Ground-state phase diagram of the hard-core lattice gas on the hcp lattice

The infinite hcp lattice consists of the integer points (x, y, z) with x − y ≡ 0 mod 3 for even z and x − y ≡ 1 mod 3 for odd z, with metric R² = x² + xy + y² + 2z². Each site has an occupation n = 0 or 1, and H = Σ V nᵢnⱼ − Σ μ nᵢ, counting each pair once, with couplings labelled by symmetry class. No two particles may form a pair of class 1.

class | R² | example | pairs per site
1 | 3 | (0,0,0) to (1,1,0), Δz = 0 | 3
1′ | 3 | (0,0,0) to (1,0,1), Δz = ±1 | 3
2 | 6 | (0,0,0) to (0,2,1) | 3

Bound the ground-state energy per site, E₀, for all real V₁′, V₂ and μ.

With spatial averages θ = ⟨n⟩ and P = ⟨nᵢnⱼ⟩, the energy per site is E = −μθ + 3V₁′P₁′ + 3V₂P₂. An inequality that holds in every state of a small cluster can be averaged over all the cluster's symmetry images. That makes it a linear constraint on these moments in any configuration, periodic or not. Below, a, b, c, … are the values on a cluster's sites, in order, and brackets give the classes of their pairs.

On the regular tetrahedron a (2,−1,0), b (0,0,0), c (1,1,0), d (1,0,1) [ab, ac, bc excluded; ad, bd, cd in class 1′], the integer N = a+b+c−d has ⟨N⟩ = 2θ and ⟨N²⟩ = 4θ − 6P₁′, so N(N−1) ≥ 0 gives L₁ = θ − 3P₁′ ≥ 0.
On the tetrahedron a (0,0,0), b (1,1,0), c (−1,2,0), d (1,0,1) [ab, ac, bc excluded; ad, bd in 1′; cd in 2], N = a+b+c−d has ⟨N⟩ = 2θ and ⟨N²⟩ = 4θ − 4P₁′ − 2P₂, so N(N−1) ≥ 0 gives L₂ = θ − 2P₁′ − P₂ ≥ 0.
On the sites of L₁, N = a+b+c+d has ⟨N⟩ = 4θ and ⟨N²⟩ = 4θ + 6P₁′, so (N−1)(N−2) ≥ 0 gives L₃ = 1 − 4θ + 3P₁′ ≥ 0.
On the regular octahedron a (0,0,0), b (1,1,0), c (−1,2,0), d (1,0,1), e (−1,1,1), f (0,2,1) [ab, ac, bc, de, df, ef excluded; ad, ae, bd, bf, ce, cf in 1′; af, be, cd in 2], N = a+b+c+d+e+f has ⟨N⟩ = 6θ and ⟨N²⟩ = 6θ + 12P₁′ + 6P₂, so (N−1)(N−2) ≥ 0 gives L₄ = 1 − 6θ + 6P₁′ + 3P₂ ≥ 0.

These, with the obvious P₁′ ≥ 0 and P₂ ≥ 0, enclose a polytope with 6 vertices. As E is linear, its least value at a vertex bounds E₀ from below.

vertex | k with Lₖ = 0 | θ | P₁′ | P₂ | E
I | 1, 2 | 0 | 0 | 0 | 0
II | 1, 2, 3, 4 | 1/3 | 1/9 | 1/9 | (V₁′ + V₂ − μ)/3
III | 4 | 1/6 | 0 | 0 | −μ/6
IV | 1, 4 | 1/4 | 1/12 | 0 | (V₁′ − μ)/4
V | 2, 3 | 1/4 | 0 | 1/4 | (3V₂ − μ)/4
VI | 3, 4 | 1/4 | 0 | 1/6 | (2V₂ − μ)/4

Periodic structures realize these:
I: the empty lattice.
II: particles only where x ≡ 0 mod 3 (6-site cell, space group Cmcm).
III: particles only where 2x + 3z ≡ 1 mod 6 (6-site cell, space group P-62m).
IV: particles only at (0,0,0), (2,1,1), with periods (0,0,2), (2,2,0), (−2,4,0) (8-site cell, space group Cmcm).
V: particles only at (0,0,0), (0,2,1), with periods (0,0,2), (2,2,0), (−2,4,0) (8-site cell, D0₁₉ order).
VI: particles only where y + 2z ≡ 0 mod 4 (8-site cell, space group Pmmn).

As all 6 are realized, the bound is always exact. A realized vertex is a ground state wherever no adjacent vertex (in brackets) is lower:
I: V₁′ + V₂ ≥ μ (II), μ ≤ 0 (III), V₁′ ≥ μ (IV), 3V₂ ≥ μ (V).
II: μ ≥ V₁′ + V₂ (I), μ ≥ V₁′ + 4V₂ (IV), 5V₂ + μ ≥ 4V₁′ (V), 2V₂ + μ ≥ 4V₁′ (VI).
III: μ ≥ 0 (I), 3V₁′ ≥ μ (IV), 6V₂ ≥ μ (VI).
IV: μ ≥ V₁′ (I), V₁′ + 4V₂ ≥ μ (II), μ ≥ 3V₁′ (III).
V: μ ≥ 3V₂ (I), 4V₁′ ≥ 5V₂ + μ (II), V₂ ≤ 0 (VI).
VI: 4V₁′ ≥ 2V₂ + μ (II), μ ≥ 6V₂ (III), V₂ ≥ 0 (V).

The last table starts from the box in which each moment has its own range, and admits the Lₖ by cluster size. It counts the region's vertices and those that a structure realizes. The searches whose results were kept took under 0.01 s, with candidate clusters and inequalities already listed.

inequalities | vertices | realized | relative volume
none | 8 | 1 | 864
up to 4 sites | 5 | 3 | 1.44
up to 6 sites | 6 | 6 | 1.00